Densest packings on the lattice of A15 chains that avoid given separations

The infinite lattice of A15 chains has sites (0,2,−1), (2,−1,0), (2,1,0), (0,2,1), (−1,0,2), (1,0,2), repeated with periods (4,0,0), (0,4,0) and (0,0,4), with metric R² = x² + y² + z². Each site has an occupation n = 0 or 1. Pairs fall into symmetry classes, and no two particles may form a pair of an excluded class.

class | R² | example | pairs per site
1 | 4 | (2,−1,0) to (2,1,0) | 1
3 | 14 | (−2,1,0) to (1,0,2) | 8
4′ | 16 | (2,−3,0) to (2,1,0), a site at its midpoint | 1
6 | 22 | (−2,3,0) to (1,0,2) | 4
7 | 30 | (2,1,0) to (−3,0,2) | 8

Bound the greatest density θ of this hard-core gas, over all configurations, when the excluded classes are {1, 3}, {1, 3, 4′}, {1, 3, 4′, 6} or {1, 3, 4′, 6, 7}.

An inequality that holds in every state of a small cluster can be averaged over all the cluster's symmetry images. That makes it a linear constraint on θ = ⟨n⟩ and on each class's P = ⟨nᵢnⱼ⟩ in any configuration, periodic or not. Below, a, b, c, … are the values on a cluster's sites, in order, and brackets give the classes of their pairs.

Excluding {1, 3}.
On the pair a (2,−1,0), b (2,1,0) [excluded], ⟨(1−a)(1−b)⟩ = 1 − 2θ ≥ 0. Hence θ ≤ 1/2.
On the triangle a (2,−1,0), b (2,1,0), c (−1,0,2) [all pairs excluded], only one particle fits, so 1 − 3θ ≥ 0. Hence θ ≤ 1/3.
On (−2,−1,0), (2,1,0) [in a further class 5, with R² = 20], ⟨ab⟩ = P₅ ≥ 0. On a (1,0,−2), b (0,2,−1), c (−2,−1,0), d (−2,1,0), e (2,1,0), f (0,2,1), g (1,0,2) [ac, ad, af, bc, bf, bg, cd, cf, cg, dg excluded; ab, ae, bd, be, df, ef, eg, fg in a further class 2, with R² = 6; ag, de in a further class 4, with R² = 16; ce in 5], the integer N = a+b+c+d−e+f+g has ⟨N⟩ = 5θ and ⟨N²⟩ = 7θ − 2P₅, so (N−1)(N−2) ≥ 0 gives 1 − 4θ − P₅ ≥ 0. Adding these two cancels P₅ and leaves 1 − 4θ ≥ 0. Hence θ ≤ 1/4.
With particles only at (−2,1,0), (2,3,0), (0,2,1), (−1,0,2), (1,4,2), (0,−2,3), with periods (4,4,4), (4,−4,4), (−4,4,4) (24-site cell, space group I4₁32), θ = 1/4 is attained.

Excluding {1, 3, 4′}. The bound θ ≤ 1/4 still holds.
With the same packing, θ = 1/4 is attained.

Excluding {1, 3, 4′, 6}.
On a (0,2,−1), b (−2,−1,0), c (2,−1,0), d (−2,1,0), e (2,1,0), f (−2,3,0), g (2,3,0), k (−2,5,0), l (2,5,0), m (0,2,1), o (−3,0,2), p (−1,0,2), r (1,0,2), s (3,0,2), t (−3,4,2), u (−1,4,2), v (1,4,2), w (3,4,2), β (0,2,3), add these lines, whose means follow the arrows:
  8m − 2(b + c + k + l + o + s + t + w) − 3(d + e + f + g + p + r + u + v) − 8(a + β) → −48θ
  3(ad + ae + af + ag + pβ + rβ + uβ + vβ) + 2(bo + cs + kt + lw) + bp + cr + do + es + ft + gw + ku + lv − 5(dm + em + fm + gm + mp + mr + mu + mv) → 0, in class 2
Over 599 allowed states the least sum is −8, so 1 − 6θ ≥ 0. Hence θ ≤ 1/6.
With particles only where 4x + y − z ≡ 1, 11 mod 16 (24-site cell, space group Pmna), θ = 1/6 is attained.

Excluding {1, 3, 4′, 6, 7}. The bound θ ≤ 1/6 still holds.
With the same packing, θ = 1/6 is attained.

excluded classes | sites in the largest cluster that the bound uses | upper bound | packing's density | gap relative to that density
{1, 3} | 7 | 1/4 | 1/4 | 0
{1, 3, 4′} | 7 | 1/4 | 1/4 | 0
{1, 3, 4′, 6} | 19 | 1/6 | 1/6 | 0
{1, 3, 4′, 6, 7} | 19 | 1/6 | 1/6 | 0